Heat-bath dynamics of sequences of 4 letters with forbidden neighbours

Each site of an infinite chain holds one of a, b, c, d. There may be no string bb, cc, cd, dc or dd. All allowed configurations have equal weight. At rate 1 each site is redrawn given all the others. Bound the generator's gap Δ in equilibrium.

All bounds are rounded outwards (lower ones down, upper ones up). The percentage width comes from the printed bounds, as does the percentage after “at least”, which is rounded down.

Minus the generator is H = Σhᵢ, with projectors hᵢ = 1 − (conditional average over site i). In each context, with a dot for that site, the odds of a:b:c:d are
1:1:1:1 in a·a
1:0:1:1 in a·b b·a b·b
1:1:0:0 in a·c a·d c·a c·c c·d d·a d·c d·d
Elsewhere its value is forced.
The moves connect all fillings of 2 or more sites, so only constants are invariant.

Path coupling gives Δ ≥ κ if a one-site difference between two copies always heals faster, by κ, than it spreads. The same update rule extends to forbidden configurations, so the copies may pass through those. The difference heals at rate 1, and spreads at the total variation by which it shifts a neighbour's law. When the site beyond is a, b, c, d, that is:
difference | either side | worst total
a/b | 1/4, 0, 1/2, 1/2 | 1
a/c | 1/2, 2/3, 0, 0 | 4/3
a/d | 1/2, 2/3, 0, 0 | 4/3
b/c | 2/3, 2/3, 1/2, 1/2 | 4/3
b/d | 2/3, 2/3, 1/2, 1/2 | 4/3
c/d | 0, 0, 0, 0 | 0
So κ = 1 − 4/3 = −1/3, which fails.

H² is H plus anticommutators, and only nearby ones can be negative. They obey {hᵢ,hⱼ} ≥ −c(hᵢ + hⱼ), with c the largest canonical correlation below 1 between the two sites, given the rest. The leading cases, one for each nonzero value:
context | joint weights | c²
a··a | [[1,1,1,1], [1,0,1,1], [1,1,0,0], [1,1,0,0]] | 144x² − 57x + 1 = 0, x = (19 + 3√33)/96
a··b | [[1,0,1,1], [1,0,1,1], [1,0,0,0], [1,0,0,0]] | 1/3
a··c | [[1,1,0,0], [1,0,0,0], [1,1,0,0], [1,1,0,0]] | 1/8
b··b | [[1,0,1,1], [0,0,0,0], [1,0,0,0], [1,0,0,0]] | 4/9
c··c | [[1,1,0,0], [1,0,0,0], [0,0,0,0], [0,0,0,0]] | 1²/(2·1·2·1) = 1/4
So c ≤ 2/3: H² ≥ (1 − 2c)H has coefficient −1/3 and fails.

The transfer matrix on a, b, c, d is [[1,1,1,1], [1,0,1,1], [1,1,0,0], [1,1,0,0]]. From x(x³ − x² − 5x − 2) = 0 its top eigenvalue is 2.935, with eigenvector (1, 0.7459, 0.5948, 0.5948). Unrounded, these give P(aa) = 0.15048, P(ab) = 0.11224, P(ac) = 0.08950, P(ad) = 0.08950, P(ba) = 0.11224, P(bc) = 0.06676, P(bd) = 0.06676, P(ca) = 0.08950, P(cb) = 0.06676, P(da) = 0.08950, P(db) = 0.06676.

Upper bounds. A test function Σₓe^(ikx)uₓ gives Δ ≤ f/S, its Dirichlet form over its variance, per site. Below, [w] is 1 where the string w occurs and 0 elsewhere. For u = [b] − [c] at k = π, f sums probability × rate × |change|² over one direction of each move that contributes: a(b→a)a 0.0513 × 1/4 × 1; a(b→a)c 0.0305 × 1/2 × 1; a(b→a)d 0.0305 × 1/2 × 1; a(c→a)a 0.0513 × 1/4 × 1; a(c→a)b 0.0382 × 1/3 × 1; a(c→b)a 0.0513 × 1/4 × 4; a(d→b)a 0.0513 × 1/4 × 1; a(d→c)a 0.0513 × 1/4 × 1; a(d→c)b 0.0382 × 1/3 × 1; b(c→a) 0.0668 × 1/3 × 1; b(d→c) 0.0668 × 1/3 × 1; c(b→a) 0.0668 × 1/2 × 1; d(b→a) 0.0668 × 1/2 × 1. S is the Fourier sum of the covariances at all distances, and both come from unrounded values. The best few distinct bounds from each length of string, with k the best multiple of π/2 or π/3 for each u:
u | mean | covariance at distance 0, 1, … | k | S | f | Δ ≤
[b] | 0.246 | 0.185, −0.0604, 0.0252 | π | 0.4033 | 0.1357 | 0.337
[c] | 0.156 | 0.132, −0.0244, 0.0119 | π | 0.2279 | 0.1084 | 0.476
[a] − [c] | 0.285 | 0.516, −0.110, 0.0379 | π | 0.876 | 0.410 | 0.469
[b] − [c] | 0.0895 | 0.394, −0.142, 0.0683 | π | 0.949 | 0.270 | 0.285
[ac] | 0.0895 | 0.0815, −0.00801, 0.00238 | π | 0.1058 | 0.09732 | 0.920
[bc] | 0.0668 | 0.0623, −0.00446, 0.00329 | π | 0.08522 | 0.07788 | 0.914
Optimizing u on 2, 3, 4, 5 sites (7, 22, 63, 187 parameters, 0.2 s) gives Δ ≤ 0.177, 0.1634, 0.1631, 0.1630 at k = π.

Lower bounds. Let εₘ be the least nonzero level of m consecutive terms with the worst fixed boundary. Terms more than 1 apart commute, so their products are ≥ 0, and ‖h‖ ≤ 1. Squaring the block and adding its translates, as Knabe did, then gives Δ ≥ (mεₘ − 1)/(m − 1). Gosset and Mozgunov's weights j(m + 1 − j) on the terms give (35/32)(ε₅ − 1/7) at m = 5. A semidefinite program also finds a γ for which H² − γH splits into positive m-term pieces and positive distant products, so Δ ≥ γ.
m | largest matrix | εₘ ≥ | that boundary | Knabe | Gosset–Mozgunov | unknowns in the program | γ | seconds
2 | 11 | 1/3 | b…b | none | none | 23 | fails (≈ −0.24) | 0.03
3 | 33 | 0.2884 | a…a | none | none | 277 | 0.118 | 0.1
4 | 96 | 0.2467 | a…a | none | 0.0555 | 2626 | 0.1605 | 7
5 | 283 | 0.2236 | a…a | 0.0295 | 0.0883 | – | not run | 0.2

So 0.1605 ≤ Δ ≤ 0.1630, a width of 1.5% of the upper bound. The level ε₅ exceeds Δ by at least 37%.